17 strictly correlated electrons in an exponential dot with a dome-shaped core

In the continuous plane, 17 electrons have a density ρ that is the sum of a part ∝ (1 − r²/4)² for r < 2, holding 1, and a part ∝ exp(−0.4r), holding 16. Pairs at distance d repel with w = 1/d. V is the least mean repulsion of any plan, a joint distribution of the 17 positions with density ρ.

Bounds on V and on integrals are rounded outwards (lower ones down, upper ones up), and percentages come from the printed numbers unless stated otherwise. The tangent's constant term is rounded down.

For a closed-form bound, project each position stereographically to a unit vector X in three dimensions, with r = 2.8 on the equator. Then 1/d = cc′/|X − X′| for c² = 5.6/(7.84 + r²). By its tangent in |X − X′|² near 1.45², 1/|X − X′| is at least 0.7064 + 0.328 X·X′. The pair sums are squares of Σc and ΣcX less self-terms, and a mean square is at least the squared mean. With ∫ρc ≥ 8.535, ∫ρc² ≤ 4.972 and |∫ρcX| ≥ 0.40, this gives V ≥ ½[0.7064(8.535² − 4.972) + 0.328(0.40² − 4.972)] ≥ 23.1.

Upper bounds. The mean number N(r) within r is 1, 2, … at r = 0.769, 1.17, 1.55, 1.97, 2.40, 2.83, 3.26, 3.72, 4.20, 4.72, 5.30, 5.95, 6.73, 7.70, 9.02, 11.2. Cut ρ into 1700 thin annuli of equal weight, deal them into 100 equally likely configurations, optimize each one's angles and rotate it at random. Placing electrons at N(r) = t, 1 + t, 2 + t, … for 0 < t < 1 gives V ≤ 26.3054, the zigzag t, 2 − t, 2 + t, 4 − t, 4 + t, … gives 26.2296, and annealing the deal gives 26.2108 (9 s).

Lower bounds. Suppose w ≥ g = u(r) + u(r′) + Σ_{l≤L} K_l(r, r′) cos lθ at all radii and mutual angles θ, where each kernel K_l is positive semidefinite. Summed over all pairs and self-pairs, its term is a sum of squared multipole moments, which average at least those of ρ (zero for l > 0). So V ≥ 16∫ρu + ½∬ρρK₀ − ½Σ∫ρK_l(r, r). A semidefinite program finds g in 20 radial splines, and interval arithmetic checks it everywhere, lowering it slightly where needed. Gaps to the best plan are relative to its repulsion:
L | unknowns | V ≥ | gap | time | g at r = r′ = 4
0 | 210 | 19.4142 | 26% | 5 s | 0.125
1 | 420 | 24.0535 | 8.2% | 10 s | 0.176 + 0.075 cos θ
2 | 630 | 25.4944 | 2.7% | 10 s | 0.205 + 0.115 cos θ + 0.035 cos 2θ
3 | 840 | 25.9889 | 0.85% | 11 s | 0.223 + 0.141 cos θ + 0.055 cos 2θ + 0.016 cos 3θ
4 | 1050 | 26.1432 | 0.26% | 15 s | 0.235 + 0.159 cos θ + 0.068 cos 2θ + 0.027 cos 3θ + 0.007 cos 4θ
6 | 1470 | 26.1859 | 0.095% | 24 s | 0.244 + 0.174 cos θ + 0.081 cos 2θ + 0.036 cos 3θ + 0.014 cos 4θ + 0.004 cos 5θ + 0.001 cos 6θ
8 | 1890 | 26.1871 | 0.090% | 33 s | 0.244 + 0.174 cos θ + 0.081 cos 2θ + 0.036 cos 3θ + 0.014 cos 4θ + 0.004 cos 5θ + 0.001 cos 6θ
Terms of g under 0.0005 in size are left out.

So 26.1871 ≤ V ≤ 26.2108. What follows is uncertified. In the best plan, multipole fluctuations account for 3% of the unrounded gap (l = 0), 8% (l = 1), 6% (l = 2), 6% (l = 3), 7% (l = 4), 4% (l = 5) and 3% (l = 6). The rest is any other l, w − g on the plan's pairs, and discretization.

The bound's derivative approximates the Kantorovich potential v = δV/δρ; a trap −v would balance the repulsion. The last three columns are averages over the best plan, for an electron at r and for the count within r:
r | N(r) | ρ | v − v(16) | r² × outward force | distance to nearest neighbour | count's variance
0.32 | 0.20 | 0.59 | 4.62 | 0.03 | 1.5 | 0.2
0.58 | 0.60 | 0.52 | 4.51 | 0.19 | 1.5 | 0.2
1.3 | 2.35 | 0.32 | 4.01 | 1.30 | 1.5 | 0.5
2 | 4.06 | 0.18 | 3.48 | 2.89 | 1.9 | 0.4
2.8 | 5.93 | 0.13 | 2.94 | 4.84 | 2.2 | 0.1
3.5 | 7.53 | 0.10 | 2.54 | 6.56 | 2.5 | 0.9
4.4 | 9.40 | 0.070 | 2.10 | 8.76 | 2.8 | 0.5
5.4 | 11.17 | 0.047 | 1.69 | 10.73 | 3.5 | 0.6
6.6 | 12.84 | 0.029 | 1.30 | 12.57 | 4.1 | 0.4
8.5 | 14.65 | 0.014 | 0.844 | 14.29 | 5.3 | 0.7
13 | 16.45 | 0.0022 | 0.229 | 15.79 | 8.6 | 0.2
16 | 16.80 | 0.00068 | 0 | 16.19 | 11 | 0.2

How closely the rounded series for g follow w at r = r′ = 4 (rounded and not yet lowered, they can slightly exceed it):
θ | w | L = 1 | L = 2 | L = 4 | L = 8
15° | 0.958 | 0.248 | 0.346 | 0.470 | 0.516
30° | 0.483 | 0.241 | 0.322 | 0.403 | 0.424
45° | 0.327 | 0.229 | 0.286 | 0.321 | 0.325
60° | 0.250 | 0.214 | 0.245 | 0.250 | 0.251
75° | 0.205 | 0.195 | 0.204 | 0.202 | 0.204
90° | 0.177 | 0.176 | 0.170 | 0.174 | 0.176
105° | 0.158 | 0.157 | 0.145 | 0.158 | 0.157
120° | 0.144 | 0.139 | 0.130 | 0.145 | 0.145
150° | 0.129 | 0.111 | 0.123 | 0.128 | 0.129
180° | 0.125 | 0.101 | 0.125 | 0.124 | 0.126

Each program's dual is a relaxed pair distribution. In any plan 17 + 2⟨Σ_{i<j} cos lθ⟩ is a mean square, but these distributions need to keep it nonnegative only for l ≤ L:
l | L = 1 | L = 2 | L = 4 | L = 8 | plan
1 | 0.5 | 0.1 | 0.3 | 0.4 | 0.3
2 | −243 | 2.0 | 0.6 | 0.7 | 0.9
3 | 63 | −218 | 4 | 4 | 3
4 | 256 | 85 | 2.7 | 4 | 2.8
5 | −51 | 30 | −110 | 12 | 20
6 | −190 | 204 | 101 | 11 | 12